The transverse-field Ising model on an elongated hexagonal pyramid, at Γ = 1.5

With Pauli matrices on 13 sites, H = C − Γ Σ Xᵢ and C = Σ J ZᵢZⱼ over 24 bonds:
J = 2 on 2–8, 3–4, 5–13, 6–13, 7–8, 10–11, 11–12
J = 1 on 1–2, 1–13, 2–13, 3–9, 3–13, 4–10, 5–6, 5–11, 6–12, 7–12, 8–9, 9–10
J = −1 on 1–6, 1–7, 2–3, 4–5, 4–13
Bound the lowest energy E₀.

Bounds are rounded outwards (lower ones down, upper ones up), and the values g(b) are rounded down before they are summed. Errors come from the printed bounds.

C is least, −21, in 2 configurations, such as {1,2,3,6,7,9,11} down, which frustrates 1–2, 3–9, 4–10, 5–13. So −21 − 13×1.5 = −40.5 ≤ E₀ ≤ −21. Give each site half of its bonds' energy, of size at most ½Σ|J|. Xᵢ anticommutes with that, so E₀ ≥ −√(1.5² + 1.5²) − 4×√(1.5² + 2²) − 7×√(1.5² + 2.5²) − √(1.5² + 4²) ≥ −36.802. That ignores frustration. Sharing out only 0.55C, and bounding the rest by C's minimum, E₀ ≥ −0.45×21 − √(1.5² + 0.825²) − 4×√(1.5² + 1.1²) − 7×√(1.5² + 1.375²) − √(1.5² + 2.2²) ≥ −35.510.

No off-diagonal element is positive, so E₀ ≥ min Hψ/ψ over configurations, for any ψ > 0 (Barta). Take ψ = r^(C/2) with r = 0.786. If flipping site i raises C by 2bᵢ, then Hψ/ψ = Σ g(bᵢ) with g(b) = −b/2 − 1.5×0.786ᵇ, which is at least −4.219 at b = 8, −3.354 at 6, −2.95 at 5, −2.573 at 4, −2.229 at 3, −1.927 at 2, −1.679 at 1, −1.5 at 0, −1.409 at −1, −1.428 at −2, −1.59 at −3, −1.931 at −4, −2.501 at −5, −3.362 at −6, −6.298 at −8. The worst configuration at 8 of the 22 values of C:
C | configurations | down spins of the worst | Hψ/ψ
−21 | 2 | {1,2,3,6,7,9,11} | 3g(5) + 3g(4) + 3g(3) + 2g(2) + 2g(1) ≥ −30.468
−19 | 16 | {1,2,3,5,6,7,9,11} | g(8) + g(5) + 2g(4) + 4g(3) + 2g(2) + 2g(1) + g(−1) ≥ −29.852
−17 | 38 | {1,2,3,5,6,7,11} | g(8) + g(5) + 2g(4) + 4g(3) + g(2) + g(1) + g(0) + 2g(−1) ≥ −29.155
−7 | 606 | {2,4,7,9,11} | 2g(5) + g(4) + 2g(3) + 2g(2) + 2g(1) + g(0) + 2g(−3) + g(−6) ≥ −28.185
−3 | 860 | {4,8,10,12} | g(5) + 2g(4) + g(3) + g(2) + 3g(1) + g(0) + 2g(−1) + g(−5) + g(−8) ≥ −30.406
1 | 914 | {4,8,12} | g(5) + 2g(4) + 3g(1) + g(0) + 3g(−1) + g(−2) + g(−5) + g(−8) ≥ −29.087
7 | 506 | {4,8,9} | 2g(3) + g(2) + 3g(1) + 2g(0) + g(−3) + g(−4) + 2g(−5) + g(−8) ≥ −29.243
21 | 8 | {3,4} | g(0) + 2g(−1) + 2g(−2) + 2g(−3) + g(−4) + 4g(−5) + g(−6) ≥ −25.651
The other 14 values of C give at least −29.689, so Barta's bound is E₀ ≥ −30.468.

The eigenvector certifies −27.09055 ≤ E₀ ≤ −27.09054. It has mean X ≈ 0.63, and weight ≈ 0.12 on the 2 minima of C. Optimized Barta and Rayleigh bounds, with sizes counted after symmetry, and errors from that upper end relative to the 6.09054 that it gains below −21:
  log ψ ∝ C (1 parameter): −30.451 (55%) and −26.528 (9.2%)
  a weight per bond (24 parameters, 0.2 s): −28.827 (29%) and −26.739 (5.8%)
  + ZᵢZⱼ at distance 2 (57 parameters, 2 s): −27.845 (12%) and −27.026 (1.1%)
  + all ZᵢZⱼ (78 parameters, 1 s): −27.718 (10%) and −27.043 (0.78%)
  + any function of each bᵢ (107 parameters, 9 s): −27.405 (5.2%) and −27.067 (0.39%)
Minimizing ⟨H⟩ subject only to ⟨O†O⟩ ≥ 0 needs no enumeration. It gives −28.376 (21%; 247 moments) with O spanned by 1 and single Paulis and −28.355 (21%; 706 moments, 0.3 s) with bond ZZ too.

The two simple lower bounds at other fields, each retuned, with wC shared out among the sites and the rest bounded by C's minimum:
Γ | w | anticommutation ≥ | r | Barta ≥ | E₀ ≤
0.25 | 0.1 | −23.42 | 0.605 | −21.82 | −21.16
1 | 0.4 | −30.68 | 0.74 | −26.36 | −23.68
3 | 1 | −50.12 | 0.8626 | −45.71 | −42.75
10 | 1 | −133.83 | 0.9521 | −132.21 | −131.11